Raising a lower bound with T1 and T2 operators, a few at a time: 8 electrons in 6 orbitals of carbon suboxide with its C2–C3 and C3–C4 bonds stretched to 1.50 Å

Carbon suboxide (C₃O₂, SMILES O=C=C=C=O, with its heavy atoms numbered from the left), with its C2–C3 and C3–C4 bonds stretched from 1.27 to 1.50 Å. It lies along z. Bond lengths in Å: C4–O5 1.16. We keep 8 electrons in 6 localized RHF/6-31G* orbitals, and freeze the other 26. Filled in the mean field: 1 = σ(C3–C4), 2 = πy(C4–O5), 3 = πx(C2–C3–C4), 4 = πy(C2–C3–C4). Empty: 5 = πy*(C3–C4–O5), 6 = σ*(C3–C4).

Let a_p and b_p remove an up and a down electron from orbital p, and E_pq = a_p†a_q + b_p†b_q. Then H = Σ h_pq E_pq + ½ Σ (pq|rs) (E_pq E_rs − δ_qr E_ps) is defined by these rounded integrals, with h_pq = h_qp and (pq|rs) = (qp|rs) = (rs|pq). Any others are set to zero. That can drop small repulsion integrals, apart from their mean field, which we add to h. With that and the rounding, this H is only a model of the active space. Energies are in millihartree.
h11 = −3872, h22 = −2831, h33 = −2892, h44 = −2890, h55 = −2776, h66 = −2989, h16 = −49, h24 = −122, h25 = 206, h45 = 26
(11|11) = 683, (11|22) = 319, (11|33) = 433, (11|44) = 433, (11|55) = 468, (11|66) = 665, (22|22) = 659, (22|33) = 227, (22|44) = 231, (22|55) = 478, (22|66) = 320, (33|33) = 434, (33|44) = 400, (33|55) = 322, (33|66) = 458, (44|44) = 434, (44|55) = 338, (44|66) = 458, (55|55) = 514, (55|66) = 476, (66|66) = 701
(12|12) = 6, (13|13) = 47, (14|14) = 47, (15|15) = 33, (16|16) = 153, (24|24) = 11, (25|25) = 117, (26|26) = 5, (34|34) = 17, (35|35) = 6, (36|36) = 28, (45|45) = 70, (46|46) = 28, (56|56) = 39
(11|16) = −19, (11|24) = 26, (11|25) = −84, (11|45) = −23, (22|16) = −64, (22|24) = 13, (22|25) = 122, (22|45) = −80, (33|16) = 56, (33|24) = −4, (33|25) = −47, (33|45) = 46, (44|16) = 56, (44|24) = −6, (44|25) = −52, (44|45) = 55, (55|16) = −75, (55|24) = 31, (55|25) = −22, (55|45) = −69, (66|16) = 13, (66|24) = 21, (66|25) = −85
(12|14) = 8, (12|15) = −12, (12|26) = −4, (12|46) = −5, (12|56) = 12, (13|36) = 17, (14|15) = −16, (14|26) = −11, (14|46) = 17, (14|56) = 36, (15|26) = 10, (15|46) = 18, (15|56) = −25, (16|24) = −25, (16|25) = 21, (16|45) = 77, (23|35) = −2, (24|25) = −20, (24|45) = −23, (25|45) = 6, (26|46) = 2, (26|56) = −13, (34|35) = 5, (46|56) = 3

E₀ is the lowest energy of this finite-basis H for N↑ = 4 up and N↓ = 4 down electrons. Write u_p = a_p†a_p and d_p = b_p†b_p for the occupations. ⟨H⟩ is linear in the moments, the expectation values of normal-ordered products, which make up the reduced density matrices (RDMs). As H is real, we can take the state to be real, so that a product and its adjoint have the same moment. We also average every state over exchanging up and down, so that ⟨d1⟩ = ⟨u1⟩ and so on. Minimizing ⟨H⟩ over all values of the moments that meet a chosen set of necessary conditions is a semidefinite program, and gives a lower bound (the variational 2-RDM method, or bootstrap).

The N-representability conditions that we impose are:
- Sum rules: ⟨(N↑ − 4)X⟩ = ⟨(N↓ − 4)X⟩ = 0, where X is 1, a_p†a_q or b_p†b_q.
- The square O†O has ⟨O†O⟩ ≥ 0 for every real combination O of the operators in a chosen basis, so that their moment matrix ⟨A†B⟩ is positive semidefinite. It has a block for each way of changing N↑ and N↓, up to exchanging them: a†a (with b†b and 1), a†b, aa, ba, a†a†, a†b†, a and a†. Complete blocks give the P (pair), Q (hole pair) and G (particle–hole) conditions.

For a cubic operator O, the three-body terms cancel in the anticommutator {O†, O} = O†O + OO†, which we take as its square. So ⟨{O†, O}⟩ ≥ 0 is one more condition on the same moments (Erdahl). Cubic operators in the basis get blocks of their own, with entries ⟨{A†, B}⟩. The blocks are a†aa (with b†ba) and b†aa, which if complete give the T2 condition, and aaa and baa, which give T1. As in the T2′ condition, block a†aa can also take linear operators L′ and L″, through ⟨(O + L′)†(O + L′) + (O + L″)(O + L″)†⟩ ≥ 0.

This H is small enough to diagonalize, so we do that first. To make a trial state, we take the main kets of the exact lowest state, and optimize and round their amplitudes. This trial state, which we don't normalize, gives an upper bound. In its kets, pq creates the singlet pair a_p†b_q† + a_q†b_p†, and pp creates a_p†b_p†.
ψ = 1000|11 22 33 44⟩ − 98|11 33 44 55⟩ − 72|11 22 33 55⟩ − 69|22 33 44 66⟩ − 32|16 22 33 45⟩ − 31|11 22 33 45⟩ − 19|11 22 33 66⟩ + 19|14 22 33 56⟩ − 18|22 33 44 55⟩ − 17|11 22 44 66⟩ − 14|11 25 33 44⟩ − 9|16 22 33 55⟩ + 8|12 33 44 56⟩ + 8|16 22 33 44⟩ + 8|22 33 55 66⟩ + 7|33 44 55 66⟩ − 4|11 22 44 55⟩ − 4|11 24 33 55⟩ − 4|16 24 33 55⟩ + 2|11 24 33 66⟩ + 2|11 33 55 66⟩ − 2|16 25 33 44⟩ + 2|25 33 44 66⟩
Its energy is U ≈ −14885.311, and its correlation energy, counted from its first ket, is 41. The orbitals hold 1.98, 1.98, 2.00, 1.98, 0.04 and 0.02 electrons. By the gap we mean U minus the lower bound, and by a gain or loss a rise or fall of the lower bound. We also use E₀ to judge our progress and decide when to stop.

We start with every linear and quadratic operator in the basis. The bound is then −14886.982.

At each step we look for single operators or small groups that would rule out the current minimizer, and shortlist them, mainly by cheap estimates that use ψ. We try each candidate by solving again, and keep the one that raises the bound most per operator. Those that we show or work through are picked afterwards: the winner, and a sample that favours large gains and violations. Choices are made before rounding, and ties or very near ties are broken arbitrarily. Gains, losses and computed bounds follow from the rounded gaps, so a very small gain or loss shows as zero. Moments, matrix entries, weights and other diagnostics are each rounded from unrounded values, so they can disagree in the last digits, or show as zero when small. Numbers are computed in floating point unless they are called proved. Proved bounds are rounded outwards, and the windows between them come from the printed numbers, as do percentages. By the minimizer we mean the optimal moments, taken near their analytic centre if they aren't unique.

The dual solution is a certificate: it writes ⟨H⟩ as the bound plus nonnegative terms, such as weighted squares. A term's slack is its value in ψ, so the slacks add up to the gap and show where the bound, or ψ, falls short. In a tight certificate, an operator's square can therefore have a large weight only if the operator nearly annihilates ψ. A certificate's split into squares isn't unique, so squares that we quote in different places can come from different splits. If a square averages to −v at the minimizer, forcing it up to zero should raise the bound by about kv²/2, where k is its stiffness. A new operator often gains more than that, since it allows other squares too. One extra solve gives the stiffness of every square: 1/k = gᵀ(∇²Φ)⁻¹g, where g is the gradient of that average with respect to the independent moments, and Φ = −μ Σ log det is the interior-point solver's barrier, summed over the blocks and scalar inequalities, at the central path's point with μ = gap/200.

Step 1. The gap is 1.671. We try 12 candidates, and show 9.
Slack in each block or other part of the certificate, leaving out any that rounds to zero: a†a 0.92, a†b 0.16, ba 0.09, a†a† 0.17, a†b† 0.33.
Terms with most slack, taking at most one from each block: the square of a1†a6 + b1†b6 + 0.37 a4†a5 + 0.61 + … with weight 439 has 0.28; the square of a1†b6† − a6†b1† + 0.41 a4†b5† − 0.41 a5†b4† + … with weight 176 has 0.10.
The off-diagonal moments that lower the minimizer's energy most, relative to ψ, are ⟨a1†b1†b6a6⟩ = −0.0712 (−0.0682 in ψ; coefficient 306 in ⟨H⟩, counting every term with this moment), ⟨a1†b4†b5a6⟩ = −0.0524 (−0.0496 in ψ; coefficient 308 in ⟨H⟩) and ⟨a1†b1†b5a5⟩ = −0.028 (−0.018 in ψ; coefficient 66 in ⟨H⟩).
add | lowest eigenvector of the enlarged matrix | eigenvalue −v | eigenvector's square in ψ | k | kv²/2 | gain
b1†a4a1, b5†a6a1 | 0.9 b5†a6a1 − 0.4 b1†a4a1 | −0.0010 | 0.00033 | 160000 | 0.080 | 0.092
b3†a5a3 | b3†a5a3 | −0.000094 | 0 | 440000 | 0.002 | 0.007
b4†a5a4 | b4†a5a4 | −0.00023 | 0.00075 | 120000 | 0.003 | 0.005
b5†a6a1 | b5†a6a1 | −0.00030 | 0.0010 | 150000 | 0.007 | 0.011
b5†a6a1, b5†a5a4, b6†a6a4 | 0.8 b5†a6a1 − 0.5 b6†a6a4 − 0.4 b5†a5a4 | −0.0019 | 0.00026 | 99000 | 0.18 | 0.178
b5†a6a1, b6†a6a4 | 0.9 b5†a6a1 − 0.4 b6†a6a4 | −0.0016 | 0.00032 | 140000 | 0.18 | 0.163
b6a5a1, b2a4a2, b5a5a4 | 0.9 b5a5a4 + 0.4 b6a5a1 − 0.09 b2a4a2 | −0.0014 | 0.00017 | 140000 | 0.14 | 0.148
b1a6a1, b4a6a4 | 0.9 b1a6a1 − 0.3 b4a6a4 | −0.0010 | 0.00037 | 170000 | 0.085 | 0.084
b4a6a1 | b4a6a1 | −0.000067 | 0.0010 | 170000 | <0.001 | 0.001
We keep b5†a6a1 and b6†a6a4.

Step 2. The gap is 1.508. We try 41 candidates, and show 7.
Gains from some candidates: b3†b1a3 → 0.007; b1†a6a1, b2†a5a1 and b4†a5a1 → 0.025; b1†a6a4 → 0.006; b2†a6a1 → 0.023; b5†a5a4 → 0.015; b6a5a1 and b5a6a1 → 0.006; b5a6a1 and b1a6a5 → 0.007.
A larger group can help where its members can't. So when progress is slow, we may also add many of a block's operators at once, and repeatedly drop those that the certificate needs least. Of the groups along the way that are small enough for one step (never over 14) and keep over 15% of the gain that the pruning starts with, we take the one that gains most per operator. Blocks that are hardly violated or lack fewer than four operators are left out. A dash means that the operators added gain too little to be worth pruning, or that pruning left no such group. In blocks a†aa, b†aa and baa the pruning starts from only 64 of the missing operators.
block | lowest eigenvalue if complete | missing operators | gain from all | group left by pruning | its gain | per operator
a†aa | −0.0032 | 318 | 1.430 | a4†a6a1, b1†b5a1, b1†b6a4, b4†b6a1 | 0.108 | 0.027
b†aa | −0.0015 | 88 | 1.208 | b1†a5a1, b1†a6a1, b1†a6a2, b1†a6a4, b1†a6a5, b2†a5a1, b2†a6a1, b4†a5a1, b4†a6a1, b4†a5a4, b6†a6a5 | 0.548 | 0.050
baa | −0.0015 | 90 | 0.723 | b1a2a1, b6a2a1, b5a6a1, b2a4a2, b4a4a2, b5a4a2, b5a5a2, b5a5a4, b1a6a5 | 0.205 | 0.023
We keep b1†a5a1, b1†a6a1, b1†a6a2, b1†a6a4, b1†a6a5, b2†a5a1, b2†a6a1, b4†a5a1, b4†a6a1, b4†a5a4 and b6†a6a5.

Step 3. The gap is 0.960. We try 31 candidates, and show 10.
Slack by part: a†a 0.46, a†b 0.07, ba 0.04, a†a† 0.08, a†b† 0.16, b†aa 0.15.
Terms with most slack: the square of a1†a6 + b1†b6 + 0.45 a4†a5 + 0.56 + … with weight 382 has 0.21; the square of b5†a6a1 + 0.79 b1†a5a1 + 0.76 b2†a6a1 − 0.44 b6†a6a5 + … with weight 120 has 0.07; the square of a3†b3† + 0.67 a4†b4† − 0.29 a2†b4† − 0.29 a4†b2† + … with weight 251 has 0.05.
Off the diagonal, the energy is lowered most by ⟨a1†b4†b5a6⟩ = −0.0522 (−0.0496 in ψ; coefficient 308 in ⟨H⟩), ⟨a3†b3†b6a6⟩ = −0.023 (−0.016 in ψ; coefficient 56 in ⟨H⟩) and ⟨a4†b4†b6a6⟩ = −0.023 (−0.019 in ψ; coefficient 56 in ⟨H⟩).
For A = b1†a4a1 and B = b6†a6a4,
⟨{A†, A}⟩ = ⟨u1⟩ + ⟨u1u4⟩ − ⟨u1d1⟩ − ⟨u1d4⟩ = 0.00182
⟨{A†, B}⟩ = ⟨a1†b6†b1a6⟩ = 0.00337, ⟨{B†, B}⟩ = ⟨u6⟩ + ⟨u4u6⟩ − ⟨u4d6⟩ − ⟨u6d6⟩ = 0.00569
So O = A − 0.6B has ⟨{O†, O}⟩ = −0.00018, against 0.00021 in ψ.
Adding b1†a4a1 would give the enlarged matrix the lowest eigenvalue −0.00029, whose eigenvector's square has stiffness 520000, which suggests a gain of 0.022. It gains 0.035.
Other candidates:
add | eigenvector | −v | in ψ | k | kv²/2 | gain
b3†b2a3 | b3†b2a3 | −0.000039 | 0 | 1900000 | 0.001 | 0.006
b1†a4a1, b2†a5a4, b4†a4a2, b4†a5a2, b5†a5a4 | 0.6 b1†a4a1 − 0.4 b4†a5a2 + 0.3 b5†a5a4 − 0.3 b1†a5a1 + … | −0.00084 | 0.00012 | 380000 | 0.13 | 0.321
b1†a4a1, b4†a4a2, b4†a5a2 | 0.7 b1†a4a1 − 0.3 b1†a5a1 − 0.3 b1†a6a4 + 0.3 b4†a4a2 + … | −0.00062 | 0.00019 | 440000 | 0.085 | 0.146
b2†a5a2 | 0.8 b2†a5a2 + 0.4 b4†a5a4 − 0.4 b2†a6a1 − 0.2 b1†a6a4 + … | −0.00031 | 0.00012 | 680000 | 0.033 | 0.054
b2†a6a2 | 0.9 b2†a6a2 − 0.3 b1†a6a1 + 0.1 b2†a5a1 + 0.1 b4†a5a1 | −0.00013 | 0.00033 | 280000 | 0.002 | 0.003
b2†a5a4 | 0.6 b4†a5a4 − 0.4 b1†a6a4 − 0.4 b4†a6a1 + 0.1 b2†a5a4 + … | −0.00012 | 0.00011 | 3400000 | 0.024 | 0.031
b3†a5a3 | 0.9 b3†a5a3 − 0.2 b1†a5a1 − 0.2 b4†a5a4 + 0.1 b6†a6a5 + … | −0.00011 | 0.000004 | 650000 | 0.004 | 0.007
b4†a4a1 | 0.9 b1†a6a1 − 0.3 b4†a5a1 + 0.2 b4†a4a1 − 0.1 b2†a5a1 | −0.000074 | 0.00013 | 1200000 | 0.003 | 0.009
b2a4a2, b5a4a2, b2a5a4, b5a5a4, b6a6a4 | 0.8 b5a5a4 + 0.4 b2a5a4 − 0.2 b6a6a4 − 0.2 b5a4a2 + … | −0.00033 | 0.00026 | 160000 | 0.009 | 0.009
We keep b1†a4a1, b2†a5a4, b4†a4a2, b4†a5a2 and b5†a5a4. Since b2†a5a4 puts an electron into the nearly full πy(C4–O5), and its adjoint puts an electron into the nearly full πy(C2–C3–C4), both nearly annihilate ψ, and its square averages to only 0.010 there. The new certificate has b2†a5a4 in the square of b4†a6a1 − 0.53 b4†a5a2 + 0.34 b1†a6a4 − 0.32 b2†a5a4 + 0.19 b4†a4a2 + …, with weight 408, and its cross terms with b2†a5a4 supply −49 of the coefficient −80 of ⟨a2†b2†b5a4⟩ in ⟨H⟩.

Step 4. The gap is 0.639. We try 29 candidates, and show 10.
Slack by part: a†a 0.31, a†b 0.04, ba 0.02, a†a† 0.03, a†b† 0.10, b†aa 0.14.
Terms with most slack: the square of a1†a6 + b1†b6 + 0.52 a4†a5 + 0.75 + … with weight 335 has 0.21; the square of b6†a6a5 + 0.9 b4†a5a4 + 0.8 b1†a4a1 + 0.54 b1†a6a4 + … with weight 129 has 0.05.
(a) The minimizer has ⟨d4a4†a5⟩ = −0.0322 (−0.0308 in ψ; coefficient 220 in ⟨H⟩). For A = b4†a4a1, B = b5†a6a4 and C = b4†a5a1,
⟨{A†, A}⟩ = ⟨u4⟩ + ⟨u1u4⟩ − ⟨u1d4⟩ − ⟨u4d4⟩ = 0.00281
⟨{A†, B}⟩ = ⟨a1†b5†b4a6⟩ = 0.00429, ⟨{B†, B}⟩ = ⟨u5⟩ + ⟨u4u6⟩ − ⟨u4d5⟩ − ⟨u5d6⟩ = 0.0102
⟨{A†, C}⟩ = ⟨u1a4†a5⟩ − ⟨d4a4†a5⟩ = 0.00355, ⟨{B†, C}⟩ = 0, ⟨{C†, C}⟩ = ⟨u4⟩ + ⟨u1u5⟩ − ⟨u1d4⟩ − ⟨u4d5⟩ = 0.0102
So O = A − 0.4B − 0.3C has ⟨{O†, O}⟩ = −0.00020, against 0.00053 in ψ.
Adding b4†a4a1 and b5†a6a4 would give eigenvalue −0.00032 and stiffness 330000, so we expect 0.017. They gain 0.023, and separately they gain 0.014 and 0.002.
(b) For A = b1†a4a1, B = b6†a6a4, C = b1†a2a1 and D = b6†a6a5,
⟨{A†, A}⟩ = ⟨u1⟩ + ⟨u1u4⟩ − ⟨u1d1⟩ − ⟨u1d4⟩ = 0.002214
⟨{A†, B}⟩ = ⟨a1†b6†b1a6⟩ = 0.003365, ⟨{B†, B}⟩ = ⟨u6⟩ + ⟨u4u6⟩ − ⟨u4d6⟩ − ⟨u6d6⟩ = 0.00555
⟨{A†, C}⟩ = ⟨u1a2†a4⟩ − ⟨d1a2†a4⟩ = −0.00095, ⟨{B†, C}⟩ = 0, ⟨{C†, C}⟩ = ⟨u1⟩ + ⟨u1u2⟩ − ⟨u1d1⟩ − ⟨u1d2⟩ = 0.0041
⟨{A†, D}⟩ = 0, ⟨{B†, D}⟩ = ⟨u6a4†a5⟩ − ⟨d6a4†a5⟩ = 0.00037, ⟨{C†, D}⟩ = 0, ⟨{D†, D}⟩ = ⟨u6⟩ + ⟨u5u6⟩ − ⟨u5d6⟩ − ⟨u6d6⟩ = 0.0022
So O = A − 0.6B + 0.2C + 0.1D has ⟨{O†, O}⟩ = −0.000064, against 0.00012 in ψ.
Adding b1†a2a1 would give eigenvalue −0.00012 and stiffness 2400000, so we expect 0.017. It gains 0.033.
Gains from other candidates: b3†b2a3 → 0.005; b2†a4a2 → 0.004; b2†a5a2 → 0.016; b3†a6a3 → 0.001; b4†a4a1, b5†a4a1 and b5†a6a4 → 0.042; b5†a5a2 → 0.026; b6†a4a1 → 0.009; b6†a6a2 → 0.019.
We keep b1†a2a1, which takes two electrons from σ(C3–C4) and πy(C4–O5) and puts one into σ(C3–C4).

Step 5. The gap is 0.606. We try 25 candidates, and show 8.
The minimizer has ⟨u3d5⟩ = 0.0208 (0.0202 in ψ). For A = b3†a5a3,
⟨{A†, A}⟩ = ⟨u3⟩ + ⟨u3u5⟩ − ⟨u3d3⟩ − ⟨u3d5⟩ = −0.000066
So O = A has ⟨{O†, O}⟩ = −0.000066, against 0 in ψ.
Adding b3†a5a3 would give eigenvalue −0.00011 and stiffness 1000000, so we expect 0.006. It gains 0.004.
Other candidates:
add | eigenvector | −v | in ψ | k | kv²/2 | gain
b3†b2a3 | b3†b2a3 | −0.000029 | 0 | 3500000 | 0.001 | 0.003
b2†a5a2 | 0.7 b2†a5a2 + 0.5 b6†a6a5 + 0.3 b1†a6a4 + 0.2 b1†a5a1 + … | −0.00024 | 0.000050 | 210000 | 0.006 | 0.012
b3†a6a3 | 0.8 b1†a6a1 − 0.5 b3†a6a3 − 0.2 b4†a5a1 − 0.09 b2†a5a1 | −0.000034 | 0.000017 | 1300000 | 0.001 | 0.001
b5†a5a2 | 0.5 b1†a4a1 − 0.4 b1†a6a4 + 0.3 b4†a5a4 + 0.3 b5†a5a2 + … | −0.00014 | 0.000048 | 2000000 | 0.020 | 0.030
b6†a2a1 | 0.6 b4†a5a2 + 0.6 b2†a6a1 + 0.4 b2†a5a4 + 0.015 b6†a2a1 + … | −0.000054 | 0.000084 | 3500000 | 0.005 | 0.008
b6†a4a1 | 0.6 b1†a6a4 + 0.5 b4†a6a1 + 0.4 b6†a6a5 − 0.007 b6†a4a1 + … | −0.000025 | 0.000058 | 13000000 | 0.004 | 0.009
b6†a6a2 | 0.6 b1†a4a1 − 0.4 b1†a6a4 − 0.4 b6†a6a5 − 0.3 b6†a6a2 + … | −0.00014 | 0.000047 | 2000000 | 0.020 | 0.034
We keep b6†a6a2, which takes two electrons from πy(C4–O5) and σ*(C3–C4) and puts one into σ*(C3–C4).

Step 6. The gap is 0.572. We try 26 candidates, and show 5.
Gains from some candidates: b3†b2a3 → 0.002; b2†a2a1 → 0.001; b2†a4a2 → 0.008; b2†a5a2 → 0.019; b4†a4a1 → 0.015.
We again add many operators at once and prune them. In blocks a†aa, b†aa and baa the pruning starts from only 64 of the missing operators.
block | lowest eigenvalue if complete | missing operators | gain from all | group left by pruning | its gain | per operator
a†aa | −0.0015 | 318 | 0.494 | – | – | –
b†aa | −0.00071 | 70 | 0.272 | b2†a6a2, b2†a5a3, b2†a6a5, b3†a6a1, b3†a5a3, b3†a5a4, b4†a6a4, b4†a6a5, b5†a3a2, b5†a6a4, b5†a6a5, b6†a3a1 | 0.094 | 0.0078
baa | −0.00063 | 90 | 0.145 | b3a3a1, b6a5a1, b2a6a1, b5a6a1, b6a6a1, b6a6a2, b3a4a3, b2a5a4, b5a6a4, b6a6a4, b5a6a5, b6a6a5 | 0.052 | 0.0043
We keep b2†a5a2, which takes two electrons from πy(C4–O5) and πy*(C3–C4–O5) and puts one into πy(C4–O5).

Step 7. The gap is 0.553. We try 37 candidates, and show 9.
The minimizer has ⟨u3d5⟩ = 0.0208 (0.0202 in ψ). For A = b3†a5a3 and B = b2†a5a2,
⟨{A†, A}⟩ = ⟨u3⟩ + ⟨u3u5⟩ − ⟨u3d3⟩ − ⟨u3d5⟩ = −0.000033
⟨{A†, B}⟩ = −⟨a2†b3†b2a3⟩ = 0.00003, ⟨{B†, B}⟩ = ⟨u2⟩ + ⟨u2u5⟩ − ⟨u2d2⟩ − ⟨u2d5⟩ = 0.0002
So O = A − 0.1B has ⟨{O†, O}⟩ = −0.000037, against 0.0000017 in ψ.
Adding b3†a5a3 would give eigenvalue −0.000084 and stiffness 760000, so we expect 0.003. It gains 0.002.
Other candidates:
add | eigenvector | −v | in ψ | k | kv²/2 | gain
b3†b2a3 | b3†b2a3 | −0.000019 | 0 | 3500000 | 0.001 | 0.001
b2†a4a2 | 0.6 b2†a4a2 + 0.4 b1†a6a4 + 0.4 b6†a6a5 − 0.3 b4†a5a4 + … | −0.000038 | 0.000035 | 1100000 | 0.001 | 0.002
b5†a5a1 | 0.9 b1†a6a1 − 0.3 b4†a5a1 − 0.1 b2†a5a1 − 0.08 b5†a5a1 | −0.000032 | 0.000024 | 6400000 | 0.003 | 0.005
b5†a5a1, b5†a6a2, b5†a6a4 | 0.6 b1†a6a1 − 0.5 b5†a5a1 − 0.4 b4†a5a1 − 0.4 b5†a6a4 + … | −0.00020 | 0.00022 | 440000 | 0.009 | 0.015
b5†a4a2 | 0.6 b2†a6a1 + 0.4 b2†a5a2 + 0.4 b2†a5a4 + 0.05 b5†a4a2 + … | −0.000051 | 0.000034 | 5500000 | 0.007 | 0.013
b5†a5a2 | 0.6 b6†a6a5 + 0.5 b1†a6a4 − 0.3 b4†a4a2 − 0.3 b5†a5a2 + … | −0.000065 | 0.000047 | 1100000 | 0.002 | 0.005
b5†a6a5 | 0.9 b1†a6a1 − 0.3 b4†a5a1 − 0.1 b2†a5a1 + 0.08 b5†a6a5 | −0.0000087 | 0.000042 | 7900000 | <0.001 | 0.001
b6†a2a1 | 0.5 b2†a6a1 + 0.5 b4†a5a2 + 0.5 b2†a5a2 + 0.015 b6†a2a1 + … | −0.000072 | 0.000081 | 3200000 | 0.008 | 0.011
We keep b5†a4a2, which takes two electrons from πy(C4–O5) and πy(C2–C3–C4) and puts one into πy*(C3–C4–O5). To see why b2†a5a4 and b5†a4a2 go together, note that b2†a5a4|11 33 44 55⟩ = b5†a4a2|11 22 33 44⟩. These kets have amplitudes −98 and 1000 in ψ, so they cancel in b2†a5a4 + 0.098 b5†a4a2. Its square averages to 0.00076 in ψ, against 0.010 for b2†a5a4 alone.

Step 8. The gap is 0.540. We try 24 candidates, and show 8.
The minimizer has ⟨d4a4†a5⟩ = −0.0320 (−0.0308 in ψ; coefficient 220 in ⟨H⟩). For A = b4†a4a1, B = b1†a6a1, C = b4†a5a1 and D = b5†a6a4,
⟨{A†, A}⟩ = ⟨u4⟩ + ⟨u1u4⟩ − ⟨u1d4⟩ − ⟨u4d4⟩ = 0.00293
⟨{A†, B}⟩ = −⟨a1†b4†b6a4⟩ = 0.00055, ⟨{B†, B}⟩ = ⟨u1⟩ + ⟨u1u6⟩ − ⟨u1d1⟩ − ⟨u1d6⟩ = 0.00085
⟨{A†, C}⟩ = ⟨u1a4†a5⟩ − ⟨d4a4†a5⟩ = 0.00350, ⟨{B†, C}⟩ = −⟨a1†b5†b6a4⟩ = 0.00259, ⟨{C†, C}⟩ = ⟨u4⟩ + ⟨u1u5⟩ − ⟨u1d4⟩ − ⟨u4d5⟩ = 0.01015
⟨{A†, D}⟩ = ⟨a1†b5†b4a6⟩ = 0.00429, ⟨{B†, D}⟩ = −⟨a1†b4†b1a5⟩ = −0.00026, ⟨{C†, D}⟩ = 0, ⟨{D†, D}⟩ = ⟨u5⟩ + ⟨u4u6⟩ − ⟨u4d5⟩ − ⟨u5d6⟩ = 0.0102
So O = A + 0.6B − 0.5C − 0.4D has ⟨{O†, O}⟩ = −0.00030, against 0.00060 in ψ.
Adding b4†a4a1 and b5†a6a4 would give eigenvalue −0.00023 and stiffness 420000, so we expect 0.011. They gain 0.018, and separately they gain 0.011 and 0.002.
Other candidates:
add | eigenvector | −v | in ψ | k | kv²/2 | gain
b3†b2a3 | b3†b2a3 | −0.000025 | 0 | 3700000 | 0.001 | 0.003
b2†a2a1 | 0.9 b1†a6a1 − 0.4 b2†a2a1 − 0.2 b4†a5a1 − 0.06 b2†a5a1 | −0.000018 | 0.000033 | 850000 | <0.001 | 0.001
b3†a6a3 | 0.8 b1†a6a1 − 0.5 b3†a6a3 − 0.2 b4†a5a1 − 0.09 b2†a5a1 | −0.000016 | 0.000015 | 1400000 | <0.001 | 0.001
b5†a5a1, b5†a6a5 | 0.7 b1†a6a1 − 0.5 b4†a5a1 + 0.4 b5†a6a5 − 0.3 b5†a5a1 + … | −0.00020 | 0.00017 | 620000 | 0.012 | 0.017
b5†a5a2 | 0.6 b6†a6a5 + 0.5 b1†a6a4 − 0.3 b5†a5a2 − 0.3 b4†a4a2 + … | −0.000067 | 0.000051 | 1300000 | 0.003 | 0.006
b5†a6a5 | 0.9 b1†a6a1 − 0.3 b4†a5a1 − 0.1 b2†a5a1 + 0.08 b5†a6a5 | −0.000010 | 0.000042 | 8600000 | <0.001 | 0.002
b6†a4a1 | 0.5 b2†a6a1 + 0.5 b2†a5a4 − 0.4 b4†a6a1 + 0.01 b6†a4a1 + … | −0.000046 | 0.000055 | 11000000 | 0.012 | 0.020
We keep b6†a4a1, which takes two electrons from σ(C3–C4) and πy(C2–C3–C4) and puts one into σ*(C3–C4).

Step 9. The gap is 0.520. We try 24 candidates, and show 8.
The minimizer has ⟨d4a4†a5⟩ = −0.0317 (−0.0308 in ψ; coefficient 220 in ⟨H⟩). For A = b1†a6a1, B = b4†a5a1, C = b4†a4a1 and D = b2†a5a1,
⟨{A†, A}⟩ = ⟨u1⟩ + ⟨u1u6⟩ − ⟨u1d1⟩ − ⟨u1d6⟩ = 0.000849
⟨{A†, B}⟩ = −⟨a1†b5†b6a4⟩ = 0.002608, ⟨{B†, B}⟩ = ⟨u4⟩ + ⟨u1u5⟩ − ⟨u1d4⟩ − ⟨u4d5⟩ = 0.01010
⟨{A†, C}⟩ = −⟨a1†b4†b6a4⟩ = 0.00056, ⟨{B†, C}⟩ = ⟨u1a4†a5⟩ − ⟨d4a4†a5⟩ = 0.00341, ⟨{C†, C}⟩ = ⟨u4⟩ + ⟨u1u4⟩ − ⟨u1d4⟩ − ⟨u4d4⟩ = 0.0030
⟨{A†, D}⟩ = −⟨a1†b5†b6a2⟩ = 0.00135, ⟨{B†, D}⟩ = ⟨a2†a4⟩ − ⟨d1a2†a4⟩ − ⟨d5a2†a4⟩ = −0.00137, ⟨{C†, D}⟩ = −⟨a2†b4†b5a4⟩ = −0.0004, ⟨{D†, D}⟩ = ⟨u2⟩ + ⟨u1u5⟩ − ⟨u1d2⟩ − ⟨u2d5⟩ = 0.0166
So O = A − 0.3B + 0.17C − 0.1D has ⟨{O†, O}⟩ = −0.000050, against 0.000043 in ψ.
Adding b4†a4a1 would give eigenvalue −0.000051 and stiffness 3700000, so we expect 0.005. It gains 0.008.
Other candidates:
add | eigenvector | −v | in ψ | k | kv²/2 | gain
b3†b2a3 | b3†b2a3 | −0.000026 | 0 | 3800000 | 0.001 | 0.003
b3†a3a1 | 0.9 b1†a6a1 − 0.4 b3†a3a1 − 0.2 b4†a5a1 − 0.09 b2†a5a1 | −0.000011 | 0.000015 | 3200000 | <0.001 | 0.001
b3†a4a3 | 0.8 b3†a4a3 − 0.4 b1†a4a1 + 0.2 b5†a6a1 + 0.2 b1†a5a1 + … | −0.000051 | 0.000028 | 1500000 | 0.002 | 0.003
b5†a5a1, b5†a6a5 | 0.7 b1†a6a1 − 0.5 b4†a5a1 + 0.4 b5†a6a5 − 0.3 b5†a5a1 + … | −0.00020 | 0.00016 | 650000 | 0.013 | 0.015
b5†a5a2 | 0.6 b6†a6a5 + 0.5 b1†a6a4 + 0.3 b1†a5a1 − 0.3 b5†a5a2 + … | −0.000055 | 0.000048 | 1400000 | 0.002 | 0.004
b6†a2a1 | 0.8 b4†a5a2 − 0.3 b4†a4a2 + 0.3 b6†a6a5 + 0.018 b6†a2a1 + … | −0.000077 | 0.000082 | 3300000 | 0.010 | 0.018
b6†a5a1 | 0.6 b2†a6a1 + 0.5 b2†a5a4 − 0.3 b4†a5a2 + 0.1 b6†a5a1 + … | −0.000073 | 0.00013 | 3100000 | 0.008 | 0.020
We keep b6†a5a1, which takes two electrons from σ(C3–C4) and πy*(C3–C4–O5) and puts one into σ*(C3–C4). Since b6†a5a1 takes an electron from the nearly empty πy*(C3–C4–O5), and its adjoint puts an electron into the nearly full σ(C3–C4), both nearly annihilate ψ, and its square averages to only 0.020 there.

Step 10. The gap is 0.500. We try 24 candidates, and show 8.
add | eigenvector | −v | in ψ | k | kv²/2 | gain
b3†b2a3 | b3†b2a3 | −0.000022 | 0 | 4000000 | 0.001 | 0.002
b3†a5a3 | 0.7 b3†a5a3 − 0.4 b1†a5a1 − 0.4 b4†a5a4 + 0.3 b6†a6a5 + … | −0.000057 | 0.0000043 | 1200000 | 0.002 | 0.003
b3†a6a3 | 0.8 b1†a6a1 − 0.5 b3†a6a3 − 0.2 b4†a5a1 − 0.08 b2†a5a1 | −0.000016 | 0.000013 | 1500000 | <0.001 | 0.001
b4†a6a5, b5†a6a4, b5†a6a5 | 0.6 b5†a6a5 + 0.6 b1†a6a1 − 0.4 b4†a5a1 + 0.1 b5†a6a4 + … | −0.00019 | 0.00012 | 580000 | 0.010 | 0.012
b5†a5a1 | 0.9 b1†a6a1 − 0.3 b4†a5a1 − 0.1 b2†a5a1 − 0.07 b5†a5a1 | −0.000028 | 0.000018 | 6500000 | 0.003 | 0.004
b5†a5a1, b5†a6a5 | 0.7 b1†a6a1 − 0.5 b4†a5a1 + 0.4 b5†a6a5 − 0.2 b5†a5a1 + … | −0.00017 | 0.00014 | 730000 | 0.011 | 0.013
b5†a6a5 | 0.9 b1†a6a1 − 0.3 b4†a5a1 − 0.1 b2†a5a1 + 0.09 b5†a6a5 | −0.000012 | 0.000044 | 6700000 | <0.001 | 0.001
b6†a2a1 | 0.8 b4†a5a2 − 0.3 b4†a4a2 + 0.2 b1†a2a1 + 0.017 b6†a2a1 + … | −0.000075 | 0.00010 | 3200000 | 0.009 | 0.019
We keep b6†a2a1, which takes two electrons from σ(C3–C4) and πy(C4–O5) and puts one into σ*(C3–C4).

With 25 operators added, the bound is −14885.792 and the gap is 0.481. We stop here to keep the program small.

To judge what completing one block would gain, we can add up kv²/2 over the negative eigenvectors that it would have at the last minimizer:
block | lowest eigenvalue | Σ kv²/2 | gain
a†aa | −0.0011 | 1.4 | 0.403
b†aa | −0.00056 | 0.18 | 0.181
aaa | 0.0001 | 0 | 0.000
baa | −0.00041 | 0.11 | 0.100
Completing every cubic block would leave a gap of 0.078.

Call an orbital full if it holds over 1.5 electrons in ψ, empty if under 0.5, and otherwise half-full. This is what the bound loses when a whole class of operators is taken out of the basis, leaving aside the constant and any linear operators:
takes electrons from | puts them into | operators | loss
full, full | full | 3 | 0.204
empty, full | full | 12 | 0.887
empty, empty | full | 1 | 0.161
empty, full | empty | 5 | 0.293
full, full | empty | 3 | 0.069
empty, empty | empty | 1 | 0.230

The sum-of-squares certificate for the conditions that we chose, rounded to rational numbers and verified in exact arithmetic, proves E₀ ≥ −14885.792. These are some of its main squares:
weight | operator | slack
353 | b1†b6 + 0.97 a1†a6 + 0.45 a4†a5 + 0.55 + … | 0.183
580 | b4†a6a1 − 0.42 b2†a5a4 − 0.39 b2†a5a2 − 0.34 b4†a5a4 + … | 0.008
393 | b6†a6a5 + 0.4 b1†a6a4 + 0.3 b4†a5a2 − 0.28 b2†a6a1 + … | 0.024
386 | b1†a5a1 + 0.66 b1†a6a4 + 0.28 b4†a5a4 + 0.25 b5†a6a1 + … | 0.031
278 | b1†a4a1 − 0.48 b6†a6a4 − 0.45 b4†a5a2 + 0.3 b1†a2a1 + … | 0.022
214 | b2†a6a1 − 0.89 b4†a5a4 + 0.8 b2†a5a4 − 0.69 b4†a5a2 + … | 0.027

With the trial state, we have proved −14885.792 ≤ E₀ ≤ −14885.310, a window of 0.482, or 1.2% of ψ's correlation energy. Our earlier diagonalization gave E₀ ≈ −14885.343, so the lower bound is off by 0.449 and the upper by 0.033.